Deep tunnelling of CD₃ in difluoro(methyl)germane

The CD₃ group of difluoro(methyl)germane (SMILES [CH3][GeH]([F])[F]) turns about its C–Ge bond. In cm⁻¹, on 2π-periodic functions,

H = −2.78 d²/dφ² + V, V = 259(1 − cos 3φ)/2.

V was fitted to MP2/def2-TZVPP energies along a relaxed scan, and F = 2.78 comes from the reduced moment of inertia; the rounded numbers define H.

The ground state, of energy E₀, has period 2π/3. The lowest level whose state gains a phase exp(2πi/3) over that angle lies higher by δ. Bound δ without subtracting two energies. All claims are about this model, not about experiment.

Bounds on E₀, δ and the integrals M and R are rounded outwards (lower ones down, upper ones up), but the tabulated q± and ψ± to the nearest. Ratios, percentages and bounds on δ come from the printed numbers.

Put θ = 3φ, let ψ be the ground state, and write M = ∫ψ² dθ and R = ∫ψ⁻² dθ over one period. Write the other state as fψ, with f(θ + 2π) = exp(2πi/3)f(θ). Then δ = min 25.02∫ψ²|f′|²/∫ψ²|f|². Over any period f changes by √3|f|, so by Cauchy–Schwarz 3|f|² ≤ R∫ψ²|f′|², and δ ≥ 75.06/(MR). Since it is one cosine, V rises all the way from θ = 0 to π, and ψ falls. Now try f = 1 + (exp(2πi/3) − 1)t, with t(θ) = R⁻¹∫₀^θ ψ⁻². It has |f|² = 1 − 3t(1 − t), and ψ²t ≤ θ/R up to π, so ∫ψ²|f|² ≥ M − 3π²/R and δ ≤ 75.06/(MR − 3π²).

A rough E₀ is enough. With c = cos θ, exp(1.5c) has local energy 73.205 − 91.97c + 56.295c² ≥ 35.6, which is Barta's lower bound. The state cos^6(θ/2) has ⟨c⟩ = 6/7 and energy 25.02·6²/44 + 259/14 ≈ 20.47 + 18.50. So 35.6 ≤ E₀ ≤ 39.

Start at the barrier top with ψ = 1, ψ′ = 0, and follow ψ″ = qψ, q = (V − E₀)/25.02, into the well. By Sturm's comparison a larger q makes ψ larger. On 8 steps of 22.5°, use q₊ = (max V − 35.6)/25.02 or q₋ = (min V − 39)/25.02, with values of ψ± at each step's end:

θ | V | q₋ | q₊ | ψ₋ | ψ₊
180° to 157.5° | 259.0 to 249.1 | 8.399 | 8.929 | 1.72 | 1.77
157.5° to 135° | 249.1 to 221.1 | 7.277 | 8.535 | 4.69 | 5.19
135° to 112.5° | 221.1 to 179.1 | 5.598 | 7.413 | 12.5 | 15.5
112.5° to 90° | 179.1 to 129.5 | 3.617 | 5.734 | 29.1 | 42.1
90° to 67.5° | 129.5 to 79.9 | 1.636 | 3.753 | 56.7 | 99.2
67.5° to 45° | 79.9 to 37.9 | −0.04278 | 1.772 | 89.9 | 196
45° to 22.5° | 37.9 to 9.9 | −1.165 | 0.09311 | 114 | 317
22.5° to 0° | 9.9 to 0.0 | −1.559 | −1.029 | held | 411

The first entries are cosh(2.898π/8) and cosh(2.988π/8). ψ₋ is held constant from the step on which it would turn down, since the true ψ keeps rising. Integrating exactly, M ≤ 2∫ψ₊² ≤ 182000 and R ≤ 2∫ψ₋⁻² ≤ 0.697, which already proves δ ≥ 0.000591 cm⁻¹. The table refines the steps, and its starred rows use 38.615 ≤ E₀ ≤ 38.616, from 9 plane waves and a Schur complement.

steps | M | R | δ | upper/lower | time
8 | [24700, 182000] | [0.671, 0.697] | [0.000591, 0.00454] | 7.7 | 1 ms
20 | [45200, 111000] | [0.673, 0.685] | [0.000987, 0.00247] | 2.5 | 2 ms
100 | [60900, 83500] | [0.6746, 0.6812] | [0.00131, 0.00183] | 1.40 | 7 ms
500 | [64500, 78800] | [0.6750, 0.6807] | [0.00139, 0.00173] | 1.24 | 30 ms
2500 | [65300, 77900] | [0.6751, 0.6806] | [0.00141, 0.00171] | 1.21 | 200 ms
2500* | [66590, 66990] | [0.679903, 0.679951] | [0.001647, 0.001659] | 1.0073 | 200 ms
20000* | [66762, 66814] | [0.6799232, 0.6799306] | [0.0016522, 0.0016547] | 1.0015 | 1.4 s

At 2500 steps the rough E₀ accounts for 96% of ln(upper/lower). In the end E₀ is known to 0.001 cm⁻¹ and δ to 2.5×10⁻⁶, or 0.15% of itself; subtraction would need both levels to 8 digits (uncertified, it gives 0.0016531). Half a tunnelling period of the CD₃ group in difluoro(methyl)germane is about 1.0×10⁻⁸ s. Mathieu's deep-well formula 150.12·√(2/π)·s^(3/4)·exp(−4√s), with s = 259/25.02 ≈ 10.3517, gives 0.00178, or 1.08 times the lower bound.

Gaps and ratios use the printed bounds unless stated. Intermediate decimals and uncertified values are each rounded from full precision. The final bounds are the row with 20000 steps, and the worked staircase is the first row.